The order of the levels of a sum of two powers

In the continuum in three dimensions, H = −∇² + V(r) (ħ = 1, mass ½), with V(r) = r^(2/3) − 0.2/r^(2/3). A level's label starts with its number of radial nodes plus one. In what order do the lowest levels come, and how short a proof does each step have?

Bounds are rounded outwards (lower ones down, upper ones up), and each staircase's heights away from the curve that it bounds, sometimes with an extra margin. Gaps between levels come from the printed numbers.

At a fixed energy ε, w = √r times the radial function obeys w″ = Qw in the variable ln r, with Q = (ℓ + ½)² + r²(V − ε). By Sturm's theorem its zeros count the sector's levels below ε, and raising Q can only remove zeros. So a staircase above Q can prove that one level is below ε, and a staircase below Q that the next is above. The table lists consecutive levels from a validated integration, with the running number of states, not counting spin. It then gives the uncertified kinetic energy, the gap to the next level, between the middles of their intervals and relative to the lower one's kinetic energy, a separating ε, and the fewest steps found for the two staircases, with at most 60 each and round radii.

level | E between | states | ⟨T⟩ | gap | ε | steps
1s | 1.8716 and 1.8717 | 1 | 0.544 | 128% | 2.2 | 7 + 3
1p | 2.5675 and 2.5676 | 4 | 0.696 | 56% | 2.68 | 13 + 8
2s | 2.9564 and 2.9565 | 5 | 0.793 | 19% | 3.03 | 38 + 10
1d | 3.1103 and 3.1104 | 10 | 0.822 | 39% | 3.21 | 13 + 9
2p | 3.4293 and 3.4294 | 13 | 0.901 | 16% | 3.53 | 24 + 18
1f | 3.5714 and 3.5715 | 20 | 0.931 | 19% | 3.62 | 21 + 27
3s | 3.7465 and 3.7466 | 21 | 0.981 | 10% | – | none found
2d | 3.8481 and 3.8482 | 26 | 1.00 | 13% | 3.94 | 23 + 17
1g | 3.979 and 3.980 | 35 | 1.03 | – | – | –

Three of these pairs of staircases are written out below. On a step of height ±k², let a be k times its length in ln r. Then y = w′/w becomes k(y + k tanh a)/(k + y tanh a) for +k², and k(y − k tan a)/(k + y tan a) for −k². A finite first step starts w at y = k, and the last step adds a zero if it's entered with y < −k. A wall is an infinitely high step, which starts w at zero or ends the count. Each row gives the radius where a step ends, its height (proved in interval arithmetic), a, the new y and the zeros so far. The proof itself uses unrounded a and y.

For 1p < 2.68, Q = 2.25 − 0.2r^(4/3) − 2.68r² + r^(8/3), and a staircase above Q must give at least one zero:
r | height | a | y | zeros
0.84 | 2.26 | – | 1.503 | 0
1.2 | 0.83 | 0.3249 | 1.179 | 0
1.5 | −0.23 | 0.1070 | 0.8917 | 0
1.8 | −1.17 | 0.1972 | 0.5801 | 0
2.1 | −2.07 | 0.2218 | 0.2343 | 0
2.45 | −2.87 | 0.2611 | −0.2106 | 0
3.4 | −3.58 | 0.6200 | −1.696 | 0
3.8 | −2.47 | 0.1748 | −2.439 | 0
4.2 | −0.46 | 0.06788 | −3.289 | 0
4.7 | 3.46 | 0.2092 | −4.572 | 0
5.4 | 11.96 | 0.4801 | −7.388 | 0
6.8 | 41.72 | 1.489 | 47.00 | 1
∞ | wall | – | – | 1

For 2s > 2.68, Q = 0.25 − 0.2r^(4/3) − 2.68r² + r^(8/3), and a staircase below Q must give at most one zero:
r | height | a | y | zeros
0.21 | 0.12 | – | 0.3464 | 0
0.42 | −0.19 | 0.3021 | 0.1688 | 0
0.66 | −0.71 | 0.3808 | −0.1561 | 0
0.95 | −1.49 | 0.4446 | −0.7855 | 0
1.35 | −2.71 | 0.5785 | −2.702 | 0
4.4 | −6.02 | 2.899 | −1.646 | 1
5.5 | −1.1 | 0.2340 | −3.030 | 1
∞ | 11.49 | – | k ≈ 3.390 | 1

For 1d < 3.21, Q = 6.25 − 0.2r^(4/3) − 3.21r² + r^(8/3), and a staircase above Q must give at least one zero:
r | height | a | y | zeros
1.35 | 6.26 | – | 2.502 | 0
1.85 | 2.33 | 0.4810 | 1.838 | 0
2.2 | −0.03 | 0.03001 | 1.390 | 0
2.55 | −1.67 | 0.1908 | 0.9442 | 0
2.9 | −3.18 | 0.2294 | 0.4698 | 0
3.3 | −4.47 | 0.2732 | −0.1154 | 0
4.3 | −5.55 | 0.6236 | −1.876 | 0
4.7 | −4.25 | 0.1834 | −2.717 | 0
5.2 | −1.18 | 0.1098 | −3.917 | 0
5.8 | 4.78 | 0.2387 | −5.869 | 0
6.6 | 17.22 | 0.5362 | −12.50 | 0
8.6 | 75.77 | 2.304 | 9.733 | 1
∞ | wall | – | – | 1

For 2p > 3.21, Q = 2.25 − 0.2r^(4/3) − 3.21r² + r^(8/3), and a staircase below Q must give at most one zero:
r | height | a | y | zeros
0.77 | 0.7 | – | 0.8367 | 0
1.15 | −0.8 | 0.3588 | 0.3711 | 0
1.5 | −2.4 | 0.4116 | −0.2764 | 0
1.8 | −3.8 | 0.3554 | −1.055 | 0
2.25 | −5.9 | 0.5420 | −3.410 | 0
5.4 | −10.2 | 2.796 | −1.633 | 1
6.6 | −3.5 | 0.3754 | −3.613 | 1
12 | 13.2 | 2.172 | −2.354 | 1
∞ | 289.2 | – | k ≈ 17.01 | 1

For 2d < 3.94, Q = 6.25 − 0.2r^(4/3) − 3.94r² + r^(8/3), and a staircase above Q must give at least two zeros:
r | height | a | y | zeros
0.99 | 6.3 | – | 2.510 | 0
1.35 | 3.2 | 0.5548 | 1.998 | 0
1.55 | 1 | 0.1382 | 1.676 | 0
1.7 | −0.3 | 0.05059 | 1.427 | 0
1.9 | −1.4 | 0.1316 | 1.096 | 0
2.05 | −2.9 | 0.1294 | 0.8064 | 0
2.2 | −4 | 0.1412 | 0.4937 | 0
2.35 | −5.2 | 0.1504 | 0.1434 | 0
2.5 | −6.3 | 0.1553 | −0.2473 | 0
2.65 | −7.5 | 0.1596 | −0.6982 | 0
2.9 | −8.7 | 0.2659 | −1.605 | 0
3.2 | −10.6 | 0.3205 | −3.211 | 0
4.5 | −12.8 | 1.220 | 8.947 | 1
5.8 | −19.7 | 1.126 | −0.07161 | 1
6.2 | −17.7 | 0.2806 | −1.290 | 1
6.5 | −15.4 | 0.1854 | −2.160 | 1
6.9 | −11.4 | 0.2016 | −3.279 | 1
7.3 | −6 | 0.1380 | −4.445 | 1
7.8 | 2.8 | 0.1109 | −6.029 | 1
8.3 | 13.9 | 0.2316 | −8.198 | 1
9.1 | 37.2 | 0.5612 | −16.12 | 1
11.5 | 153.8 | 2.903 | 12.99 | 2
∞ | wall | – | – | 2

For 1g > 3.94, Q = 20.25 − 0.2r^(4/3) − 3.94r² + r^(8/3), and a staircase below Q must give no zeros:
r | height | a | y | zeros
2.3 | 8.01 | – | 2.830 | 0
2.7 | 4.91 | 0.3553 | 2.498 | 0
3 | 2.64 | 0.1712 | 2.200 | 0
3.3 | 0.49 | 0.06672 | 1.858 | 0
3.6 | −1.48 | 0.1059 | 1.487 | 0
3.8 | −2.67 | 0.08835 | 1.242 | 0
4 | −3.75 | 0.09933 | 0.9862 | 0
4.3 | −5.11 | 0.1635 | 0.5721 | 0
4.6 | −6.13 | 0.1670 | 0.1490 | 0
5.9 | −6.94 | 0.6557 | −1.799 | 0
6.3 | −5.38 | 0.1522 | −2.446 | 0
6.7 | −3.07 | 0.1079 | −3.105 | 0
7.1 | 0.39 | 0.03621 | −3.758 | 0
7.6 | 5.12 | 0.1540 | −4.573 | 0
8.2 | 12.95 | 0.2734 | −5.466 | 0
9.2 | 25.44 | 0.5804 | −6.529 | 0
∞ | 54.53 | – | k ≈ 7.384 | 0